Anharmonic zero-point energy of HSeCl

In dimensionless normal coordinates q ∈ ℝ³, without rotational and Coriolis terms, model HSeCl by H = Σωᵢ(pᵢ² + qᵢ²)/2 + V₃ + V₄ + 0.8Σqᵢ⁶, with pᵢ = −i∂ᵢ. In cm⁻¹, ω₁ = 2385 (Se–H stretch), ω₂ = 786 (bend) and ω₃ = 406 (Se–Cl stretch), and

V₃ = −242q₁³ + 214q₁q₂² − 47q₁q₂q₃ − 24q₂²q₃ − 17q₃³,
V₄ = 31q₁⁴ − 102q₁²q₂² − 1.6q₁²q₃² + 9.9q₂⁴ + 2.1q₂²q₃² + 1.1q₃⁴.

These are the leading terms, rounded, of a fit to B3LYP/def2-TZVPP gradients, and the sextic wall is added by hand. Bound the lowest eigenvalue E. All claims are about this model, not about experiment.

Bounds, including any figure marked "at least", are rounded outwards (lower ones down, upper ones up), and the threshold for t is rounded up. Widths and percentages come from the printed numbers.

The wall is needed. Without it, the potential along q = t(1, 1, 0) is 1585.5t² − 28t³ − 61.1t⁴, negative beyond t = 4.88, so a wave packet moved out there has arbitrarily low energy.

The harmonic ground state has energy 1788.5, plus ¾(31 + 9.9 + 1.1) + ¼(−102 − 1.6 + 2.1) = 6.125 from V₄ and 4.5 from the wall. So E ≤ 1799.125. At second order, V₃'s mean slopes lower this by 256²/4770 + 37.5²/812 = 15.47, and its three-quantum states by 9.36 (6.14 from q₁³). The result, 1774.30, is no bound.

For polynomials Wᵢ(q), ‖(∂ᵢ + Wᵢ)ψ‖² ≥ 0 says that pᵢ² ≥ ∂ᵢWᵢ − Wᵢ². So E ≥ L if the potential plus Σωᵢ(∂ᵢWᵢ − Wᵢ²)/2 − L is a sum of squares. A semidefinite program finds W and a Gram matrix of size 20, which are then made exact and checked. The slack is the distance from L to the best upper bound, 1775.30, relative to the 23.8 by which the harmonic state lies above that.

terms in Wᵢ | coefficients | L | slack | time
linear | 12 | 1156.4 | 2600% | 100 ms
linear, and qᵢ², qᵢ³ | 18 | 1569.2 | 866% | 100 ms
any quadratic (without qᵢ³) | 30 | 1404.1 | 1560% | 100 ms
cubic in qᵢ and one other mode | 48 | 1759.4 | 67% | 200 ms
any cubic | 60 | 1771.6 | 16% | 200 ms

Ritz's method gives E ≤ 1784.02 with up to 2 quanta (10 states), 1775.40 with up to 4 quanta (35 states), 1775.31 with up to 6 quanta (84 states) and 1775.30 with up to 14 quanta (680 states).

The last certificate's largest terms are

W₁ ≈ 0.995q₁ − 0.099q₁² − 0.08 + 0.046q₂² − 0.025q₁q₂²
W₂ ≈ 0.99q₂ + 0.129q₁q₂ − 0.052q₁²q₂ − 0.024q₂q₃ − 0.017q₁q₃
W₃ ≈ 1.006q₃ − 0.065 − 0.04q₃² − 0.014q₂ − 0.012q₂²

To first order, −242q₁³ calls for 3·(−242)/7155 = −0.10 as the coefficient of q₁² in W₁; the optimum has −0.099. The dual program is a relaxation: it minimizes the energy over moments of q that obey just these inequalities. The next table gives the fall in L when one Wᵢ alone is kept linear, and uncertified moments for linear W / cubic W / the best Ritz state.

mode | loss | ⟨q⟩ | ⟨q²⟩ | ⟨q⁴⟩
1 (2385) | 290 | −0.062 / 0.108 / 0.105 | 0.754 / 0.532 / 0.527 | 11.31 / 0.78 / 0.86
2 (786) | 18 | 0.044 / 0.0002 / 0.0002 | 1.179 / 0.508 / 0.505 | 26.58 / 0.81 / 0.76
3 (406) | 8.5 | 0.021 / 0.089 / 0.086 | 0.544 / 0.505 / 0.500 | 3.16 / 0.76 / 0.75

Of the first row's slack, the second row (one-mode terms) removes 67%, and the fourth (those and pairs of modes) 97%. For this model of HSeCl, 1771.6 ≤ E ≤ 1775.30, a width of 0.21% of E. The harmonic value 1788.5 is too high by at least 13, and the second-order one is not excluded. With the wall raised from 0.8, the same methods give [1777.9, 1784.6] (width 6.7) at 2.4 and [1796, 1812] (width 16) at 8.

Gaps and ratios use the printed bounds unless stated. Intermediate decimals and uncertified values are each rounded from full precision, but the second-order result uses the printed terms. The final lower bound is the row 'any cubic', and needs its whole certificate, not just the terms printed.